The best shape of cluster for the Hubbard model on a chain with four-rings and five sites per cell at n = 1

Spin-½ electrons move on an infinite one-dimensional lattice with sites A, B, C, D and E in each cell. Each cell's bonds, with the far end's cell offset in brackets, are of three types:
  α: A–E
  β: B–C, C–D
  γ: B–E, D–E, E–B(1), E–D(1)
Coordination numbers are 1 for A, 3 for B and D, 2 for C, and 5 for E.

  H = −Σ_bonds t T_ij + Σ_sites (U/2) q_i²,

with T_ij = Σ_σ (c†_iσ c_jσ + h.c.) and q_i = n_i − 1. Here t = 1 and U = 2. There is n = 1 electron per site, and e is the ground-state energy per site.

Which of these clusters of five sites gives the highest lower bound on e? Sites are named by position, so B1 is site B of cell 1.
  (a) A0 B0 C0 E0 B1
  (b) A0 E0 B1 C1 E1
  (c) A0 B0 C0 D0 E0

Bounds are rounded outwards (lower ones down, upper ones up). Gaps come from the printed numbers.

Averaging a ground state over the lattice's symmetries keeps its energy and gives equivalent terms equal means. The equivalent sites are B ~ D. So if a cluster operator h has the same total coefficient, for each type of term, as one cell of H, then 5e = ⟨h⟩, which is at least the lowest level λ of h over all sectors of particle number and Sᶻ. Particle–hole symmetry makes a chemical potential unnecessary. A cluster's means refer to the lowest state of h, or to a mixture if there are several. A cell has one α bond, two β bonds and four γ bonds, so with the sites numbered as listed, equal weights are:
cluster | bonds | shape | weight of a bond (α, β, γ) | of a site (A, B, C, E)
(a) | α 14, β 23, γ 24 45 | tree | 1, 2, 2 | 1, 1, 1, 1
(b) | α 12, β 34, γ 23 35 | tree | 1, 2, 2 | 1, 2, 1, 1/2
(c) | α 15, β 23 34, γ 25 45 | 4-ring, one dangling site | 1, 1, 2 | 1, 1, 1, 1

Upper bounds come from trial states. Uncorrelated sites, filled at random so as to minimize just the on-site terms, have energy 0. A Hartree–Fock state (local spins up to 0.32, a net spin of 0.10 per site) gives e ≤ −0.8189. Matrix-product states of bond dimension 16, 40 and 100 give e ≤ −0.8598, −0.8648 and −0.8650, the last with Sᶻ = 1/2 per cell. A gap is the distance from a lower bound to −0.8650, relative to the energy 0.8650 gained over the uncorrelated sites.

N lists the particle numbers in one optimal mixture, with uncertified probabilities.
cluster | equal weights | optimized weights | gap | N | seconds
(a) | −1.4906 | −1.4077 | 63% | 5 | 0.1
(b) | −1.3227 | −1.2985 | 50% | 4 (0.02), 5 (0.96), 6 (0.02) | 0.1
(c) | −1.1263 | −1.1263 | 30% | 5 | <0.1

Cluster (c) is best either way. Here a cluster with more bonds always gives the better optimized bound. Reweighting helps (a) most, by 0.0829.

The weights of (a) round to
  h = −T_14 − 2 T_23 − 2.95 T_24 − 1.05 T_45 + q_1² + 2.14 q_2² − 0.14 q_5² + q_3² + q_4².
With 0, 1, 2, … electrons the lowest levels are about 5.00, −0.31, −4.49, −5.90, −6.87, −7.038, −6.87, −5.90, −4.49, −0.31, 5.00. The proved minimum gives e ≥ −7.0382/5 ≥ −1.4077.

The weights of (b) round to
  h = −T_12 − 2 T_34 − 2.46 T_23 − 1.54 T_35 + q_1² + 2 q_3² + q_4² + 1.26 q_2² − 0.26 q_5².
The levels are about 5.00, −0.10, −4.12, −5.57, −6.495, −6.492, −6.495, −5.57, −4.12, −0.10, 5.00. The proved minimum gives e ≥ −6.4950/5 = −1.2990. A separate certificate, not shown, has less rounded coefficients, and its own minimum over all particle numbers gives −1.2985.

For (c) the weights round to
  h = −T_15 − 2(T_23 + T_34)/2 − 4(T_25 + T_45)/2 + q_1² + 2(q_2² + q_4²)/2 + q_3² + q_5².
The levels are about 5.00, 0.71, −3.10, −4.37, −5.12, −5.631, −5.12, −4.37, −3.10, 0.71, 5.00. The proved minimum gives e ≥ −5.6314/5 ≥ −1.1263.

The gap 0.2613 of (c) splits among the terms of H by the difference of their uncertified means:
term | coefficient per site | mean in the bound | in the best trial state | part of the gap
T_ij on α bonds | −0.2 | 1.031 | 1.436 | −0.081
T_ij on β bonds | −0.4 | 0.763 | 1.038 | −0.110
T_ij on γ bonds | −0.8 | 1.124 | 0.581 | 0.434
q_i² on A | 0.2 | 0.191 | 0.274 | 0.017
q_i² on B and D | 0.4 | 0.294 | 0.268 | −0.010
q_i² on C | 0.2 | 0.223 | 0.319 | 0.019
q_i² on E | 0.2 | 0.422 | 0.382 | −0.008

Two shapes can share H, each adding its own λ. Pairing (c) with (a) or (b) gains nothing at this precision.

Result: −1.1263 ≤ e ≤ −0.8650, a gap of 30%. The lower bound comes from cluster (c), as worked above. The best mean-field energy found, −0.8189, is too high by 0.0461 to 0.3074.

With U tripled, the optimized bounds become (a) −0.8808, (b) −0.7847 and (c) −0.7337, so the lead is unchanged.